9 repelling beads joined by 8 springs into a star with arms of 1, 1, 1, 1, 2 and 2 springs

Classical beads a to i move in a plane. Each of the springs ab, bc, cd, ce, cf, cg, ch, hi has the energy r²/2, and each of the 36 pairs of beads adds −ln r, r being their distance. Springs can cross. Enclose the lowest energy E₀.

Bounds are rounded outwards (lower ones down, upper ones up), the best c down, and energies in other dimensions up. Unless stated otherwise, gaps come from the printed bounds.

For any w > 0, −ln r ≥ m(w) − wr²/2 with m = (1 + ln w)/2, and equality at w = 1/r². Giving each pair a weight w leaves Σ m(w) plus a quadratic form in the positions, with the matrix Ω = L − L(w), where L is the springs' graph Laplacian and L(w) that of the weights. So Ω ⪰ 0 proves E₀ ≥ Σ m(w).

Equal weights. The degrees are 1, 2, 6, 1, 1, 1, 1, 2, 1, and det(λ − L) = λ(λ − 1)³(λ² − 3λ + 1)(λ³ − 10λ² + 22λ − 9). Its lowest nonzero root, 0.382, must cover the eigenvalue 9w of L(w), so w = 0.04244 (rounded down) and E₀ ≥ −38.88.

Paths. There are 8, 17, 10, 1 pairs at graph distances D = 1, 2, 3, 4. Try w = c/D². By Cauchy–Schwarz a pair's r² is at most D times the sum of r² along a shortest path, so it loads each spring there by c/D, shared equally among such paths. The loads, divided by c, are
bc ch: 1 + 6/2 + 6/3 + 1/4 = 6.25
cd ce cf cg: 1 + 5/2 + 2/3 = 4.1667
ab hi: 1 + 1/2 + 5/3 + 1/4 = 3.4167
Loads up to 1 keep Ω ⪰ 0, so c ≈ 0.1600. The unrounded c gives m ≈ −0.4163, −1.1094, −1.5149, −1.8026 and E₀ ≥ −39.15. Testing Ω directly allows c = 0.2361, for −32.14.

Free weights. E is convex in the Gram matrix of the beads, so its minimum in 8 dimensions is easy to find, and its unrounded distances give the best w, here rounded down.
pairs | D | r | w | m | r in 2D
ab hi | 1 | 1.758 | 0.323 | −0.0651 | 1.79
bc ch | 1 | 2.801 | 0.127 | −0.5318 | 2.94
cd ce cf cg | 1 | 1.880 | 0.283 | −0.1312 | 1.75
ac ci | 2 | 4.559 | 0.0481 | −1.0172 | 4.73
bd be bf bg dh eh fh gh | 2 | 3.616 | 0.0764 | −0.7859 | 2.58–4.10
bh | 2 | 5.024 | 0.0396 | −1.1145 | 5.89
de df dg ef eg fg | 2 | 2.857 | 0.122 | −0.5519 | 1.72–3.50
ad ae af ag di ei fi gi | 3 | 5.201 | 0.0369 | −1.1498 | 4.16–5.80
ah bi | 3 | 6.656 | 0.0225 | −1.3971 | 7.68
ai | 4 | 8.202 | 0.0148 | −1.6066 | 9.46
Ω has the diagonal 0.444, 1.182, 4.518, 0.124, 0.124, 0.124, 0.124, 1.182, 0.444, and exact elimination finds only the positive pivots 0.444, 0.150, 0.250, 0.003, 0.003, 0.003, 0.003, 0.007. So E₀ ≥ −28.07. Weights of 14 digits (<0.01 s) give −28.03, and with the best of 150 descents in 2D,
−28.03 ≤ E₀ ≤ −26.76.

Relative to the spring energy, which the virial theorem fixes at 18, the gap is 67% with equal weights, 69% with paths, 30% with the best c and 7.1% with free weights. The relaxed optimum spans 5 dimensions (numerically), with Σx² = 46.3, 11.3, 4.08, 4.08, 4.08 along its principal axes. The trial has Σx² = 65.1, 9.32. Of the gap, from unrounded values, 0.2% is the quadratic form Ω, and the tangents lose 99.8%, led by the rows of de (38.2%), bd (34.3%) and ad (17.6%). The best energies found in 1D (−23.13) and in 3D (−27.73) obey the same bound.